Ising network of five spins with a uniform cavity mode

With Pauli matrices X, Y, Z, and no cut-off on the quanta, whose energy is the unit,
H = h + a†a + gV(a + a†), g = 0.5,
h = Z₁ + Z₂ + Z₃ + Z₄ + Z₅ − 0.5(Z₁Z₂ + Z₁Z₅ + Z₂Z₃ + Z₂Z₄ + Z₂Z₅ + Z₃Z₄ + Z₃Z₅ + Z₄Z₅),
V = X₁ + X₂ + X₃ + X₄ + X₅.
Enclose the lowest energy E.

Bounds, which may include a small safety margin, are rounded outwards (lower ones down, upper ones up). Gaps come from the printed numbers.

h has the lowest level −9.000. With |A|² = A†A, dropping |a + gV|² leaves h − 0.25V² ≥ −10.687, where
V² = 5 + 2(X₁X₂ + X₁X₃ + X₁X₄ + X₁X₅ + X₂X₃ + X₂X₄ + X₂X₅ + X₃X₄ + X₃X₅ + X₄X₅).
The bound ignores the commutators
C = [h, V] = 2i(Y₁ + Y₂ + Y₃ + Y₄ + Y₅) − i(Y₁Z₂ + Z₁Y₂ + Y₁Z₅ + Z₁Y₅ + Y₂Z₃ + Z₂Y₃ + Y₂Z₄ + Z₂Y₄ + Y₂Z₅ + Z₂Y₅ + Y₃Z₄ + Z₃Y₄ + Y₃Z₅ + Z₃Y₅ + Y₄Z₅ + Z₄Y₅),
D = [V, C] = −4(Z₁ + Z₂ + Z₃ + Z₄ + Z₅) − 4(Y₁Y₂ − Z₁Z₂ + Y₁Y₅ − Z₁Z₅ + Y₂Y₃ − Z₂Z₃ + Y₂Y₄ − Z₂Z₄ + Y₂Y₅ − Z₂Z₅ + Y₃Y₄ − Z₃Z₄ + Y₃Y₅ − Z₃Z₅ + Y₄Y₅ − Z₄Z₅),
C†C = 36 − 8Z₁ − 16(Z₂ + Z₅) − 12(Z₃ + Z₄) + 2(X₁X₂ + Z₁Z₂ + X₁X₅ + Z₁Z₅ + X₂X₃ + X₂X₄ + X₂X₅ + X₃X₄ + X₃X₅ + X₄X₅) + 10(Y₁Y₂ + Y₁Y₅) + 12(Y₁Y₃ + Y₁Y₄ + Y₂Y₃ + Y₂Y₄ + Y₃Y₄ + Y₃Y₅ + Y₄Y₅) + 4(Z₁Z₃ + Z₁Z₄ + Z₂Z₃ + Z₂Z₄ + Z₃Z₄ + Z₃Z₅ + Z₄Z₅) + 14Y₂Y₅ + 6Z₂Z₅ − 4(Y₁Y₂Z₃ + Z₁Y₂Y₃ + Y₁Y₂Z₄ + Z₁Y₂Y₄ + Y₁Y₃Z₄ + Y₁Z₃Y₄ + Y₁Z₃Y₅ + Z₁Y₃Y₅ + Y₁Z₄Y₅ + Z₁Y₄Y₅) − 8(Y₁Z₂Y₃ + Y₁Z₂Y₄ + Y₁Y₂Z₅ + Y₁Z₂Y₅ + Z₁Y₂Y₅ + Y₁Y₃Z₅ + Y₁Y₄Z₅ + Y₂Y₃Z₄ + Y₂Z₃Y₄ + Z₂Y₃Y₄ + Y₂Y₃Z₅ + Y₂Z₃Y₅ + Z₂Y₃Y₅ + Y₂Y₄Z₅ + Y₂Z₄Y₅ + Z₂Y₄Y₅ + Y₃Y₄Z₅ + Y₃Z₄Y₅ + Z₃Y₄Y₅) + 2(Y₁Z₂Y₃Z₄ + Y₁Z₂Z₃Y₄ + Z₁Y₂Y₃Z₄ + Z₁Y₂Z₃Y₄ + Y₁Y₂Z₃Z₅ + Y₁Z₂Z₃Y₅ + Z₁Y₂Y₃Z₅ + Z₁Z₂Y₃Y₅ + Y₁Y₂Z₄Z₅ + Y₁Z₂Z₄Y₅ + Z₁Y₂Y₄Z₅ + Z₁Z₂Y₄Y₅ + Y₁Y₃Z₄Z₅ + Y₁Z₃Y₄Z₅ + Z₁Y₃Z₄Y₅ + Z₁Z₃Y₄Y₅) + 4(Y₁Z₂Y₃Z₅ + Z₁Y₂Z₃Y₅ + Y₁Z₂Y₄Z₅ + Z₁Y₂Z₄Y₅ + Y₂Y₃Z₄Z₅ + Y₂Z₃Y₄Z₅ + Y₂Z₃Z₄Y₅ + Z₂Y₃Y₄Z₅ + Z₂Y₃Z₄Y₅ + Z₂Z₃Y₄Y₅).

Eigenstates have ⟨[H, Va]⟩ = ⟨(C − V)a − gV²⟩ = 0. Adding cg times this and its adjoint turns the square into |a + g(1 − c)V − gcC|², and leaves h − g²[(1 + c²)V² − c(1 − c)D + c²C†C]. Its lowest level, a lower bound on E for any c, is at least −10.123 at c = 0.05, −9.735 at 0.1, −9.538 at 0.15, −9.613 at 0.2 and −10.853 at 0.25 (near the best of eleven values tried, 10 ms in all). For c = 0.15 the operator is
h − 0.255625V² + 0.031875D − 0.005625C†C.

The adiabatic bound works with the coordinate q = (a + a†)/2 instead. The zero-point energy of an oscillator of frequency κ gives a†a ≥ (1 − κ²)q² − (1 − κ)/2, and what is left can be minimized at each q. The lowest level of h + qV is concave in q, so it lies above its chords, and its slope is at most 5 in size. At q = 0, ±0.4, …, ±3.2 it is at least −9.001, −9.157, −9.624, −10.385, −11.418, −12.687, −14.149, −15.755, −17.466. With κ = 0.25 the worst piece is −8.102 − 1.9025q + 0.9375q² − 0.375, at q ≈ 1.015, so E ≥ −9.443. A finer and wider grid gives −9.412 at κ = 0.2, and a coherent state at q = 0 gives E ≤ −8.999.

Ritz gives −9.205 with 1 quantum, −9.268 with 2, −9.318 with 4, −9.33690 with 8 and −9.3377841 with 16. From below, E ≥ x if every 32×32 pivot Fₙ = h + n − x − (n + 1)g²VFₙ₊₁⁻¹V is positive, where a completed square shows Fₙ ≥ n/2 for large n. With that and Ritz at 36 quanta, E is in [−9.3377843, −9.3377842] (90 ms). Relative to the shift from h's level (≈ 0.338) the gaps are 399% (square), 59% (commutator) and 22% (adiabatic).

uncertified means | h | V² | D | C†C
lowest level at c = 0 | −8.34 | 9.37 | 52.24 | 79.40
at c = 0.15 | −8.60 | 8.23 | 52.85 | 92.36
Ritz state, with ⟨a†a⟩ ≈ 0.47 | −8.33 | 7.25 | 48.20 | 128.58

As g varies, with the lower bounds on the left:
g | square | commutator (c) | adiabatic (κ) | E | coherent state
0.125 | −9.080 | −9.026 (0.15) | −9.021 (0.96) | [−9.014, −9.013] | −8.999
0.25 | −9.333 | −9.103 (0.15) | −9.076 (0.85) | [−9.056, −9.055] | −8.999
0.375 | −9.816 | −9.249 (0.15) | −9.176 (0.65) | [−9.140, −9.139] | −8.999
0.5 | −10.687 | −9.538 (0.15) | −9.412 (0.2) | [−9.338, −9.337] | −8.999
0.75 | −15.463 | −14.947 (0.05) | −15.273 (0) | [−14.795, −14.794] | −14.758
1 | −25.561 | −25.399 (0.03) | −25.850 (0) | [−25.354, −25.353] | −25.347